Enclosing the natural occupation numbers of silabenzene

Silabenzene, C₅H₆Si, is the planar ring SiH–CH–CH–CH–CH–CH, numbered 1 to 6 in that order. The ring atoms lie on a circle in the yz plane, with z pointing from its centre to Si1 and numbers increasing from +z towards +y, and outside bonds are radial. Its bonds, and their symmetric copies, are Si1–C2 = 1.77, C2–C3 = 1.40, C3–C4 = 1.40, Si–H = 1.48 and C–H = 1.09 Å. Ĥ is the Coulomb Hamiltonian of 6 π electrons (44 more are frozen) in 6 orbitals: π₁² π₂² π₃² of Hartree–Fock (RHF) in cc-pVDZ, and the 3 virtual π combinations closest to the STO-3G space. Its rounded integrals define a finite-basis problem, not the continuum one. Energies are in mEh, with totals counted from E(RHF) = −481.729 Eh. The Fock levels are π₁ −470 (25% on C4), π₂ −344 (28% each on C2 and C6), π₃ −280 (33% on Si1), π₄ 207 (52% on Si1), π₅ 238 (28% each on C3 and C5) and π₆ 434 (25% on C4). Percentages are uncertified weights of orbitals on atoms and, below, of vectors in excitations i → a of the RHF determinant (only the largest are listed).

ψ is the lowest of 95 ¹A₁ states (in C₂v), and n₁ ≥ … ≥ n₆ are the eigenvalues of its spin-summed one-electron density matrix. Given sharp floors L under its energy and β under the next level, bound them from the energies E and occupations of trial states φ: configuration interaction truncated by excitation rank. Bounds are rounded outwards. Widths are taken from the printed bounds; other table entries, intermediate steps and diagnostics use unrounded values.

As an exception, sums of occupations come from their rounded bounds. The margin (±) from Weyl's inequality is rounded up.

The second ¹A₁ level (82% π₃ → π₄), rounded down, is β = 263. A verified Cholesky factorization of Ĥ − β plus a rank-one term proves that only ψ lies below it (this step needs the whole matrix, and is not timed below). A converged Temple bound gives L ≈ −58.049. By Eckart, the angle between φ and ψ has sin²θ ≤ (E − L)/(β − L). Half of any orbital's occupation is a probability, sin²α, and no measurement separates two states by more than their angle, so α moves by at most θ. By min–max this holds for each n_k.

CISD lies 3.4024 above L, so θ ≤ arcsin √(3.4024/321.049) ≈ 0.1032. Its n₄ = 0.0612 has α = 0.1759, so ψ's lies between 2 sin²(0.1759 − θ) and 2 sin²(0.1759 + θ), in [0.010, 0.152]. Its n₃ = 1.9411 has α = 1.3984, so ψ's lies between 2 sin²(1.3984 − θ) and 2 sin²(1.3984 + θ), in [1.851, 1.991]. Weyl's inequality with the trace distance gives only n₄ = 0.0612 ± 0.206, which does not even prove it positive. The last column divides by the uncertified true n₄ = 0.0724.
φ | dimension | ms to find φ | E − L | θ ≤ | true θ (uncertified) | n₃ of φ | of ψ | n₄ of φ | of ψ | width/n₄
RHF | 1 | <0.1 | 58.0 | 0.440 | 0.30 | 2 | [1.638, 2] | 0 | [0, 0.362] | 5.0
CISD | 31 | 0.4 | 3.40 | 0.104 | 0.056 | 1.9411 | [1.851, 1.991] | 0.0612 | [0.010, 0.152] | 2.0
CISDT | 64 | 0.8 | 2.51 | 0.0885 | 0.046 | 1.9381 | [1.862, 1.985] | 0.0644 | [0.016, 0.142] | 1.7
CISDTQ | 89 | 0.8 | 0.0275 | 0.00926 | 0.0035 | 1.9292 | [1.922, 1.936] | 0.0723 | [0.065, 0.080] | 0.21
CISDTQ5 | 94 | 1 | 0.0237 | 0.00860 | 0.0032 | 1.9292 | [1.922, 1.936] | 0.0723 | [0.066, 0.079] | 0.18

With CISDTQ5's θ ≤ 0.00860:
occupation | φ's natural orbital | in φ | α | in ψ
n₁ | 97% π₁ | 1.9669 | 1.4417 | [1.9623, 1.9712]
n₂ | 100% π₂ | 1.9308 | 1.3837 | [1.924, 1.937]
n₃ | 97% π₃ | 1.9292 | 1.3815 | [1.922, 1.936]
n₄ | 100% π₅ | 0.0723 | 0.1913 | [0.066, 0.079]
n₅ | 96% π₄ | 0.0696 | 0.1877 | [0.063, 0.077]
n₆ | 96% π₆ | 0.0312 | 0.1253 | [0.0271, 0.0357]

The weak occupations, from n₄ on, add up to [0.156, 0.192], while 6 less the others gives [0.155, 0.192]. Between 0.02 and 1.98, a common rule for choosing active orbitals, lie n₁ to n₆, and provably no others. Lowering L by 0.1 would widen n₄ to [0.058, 0.088], by 1 to [0.036, 0.121] and by 10 to [0.0005, 0.2565].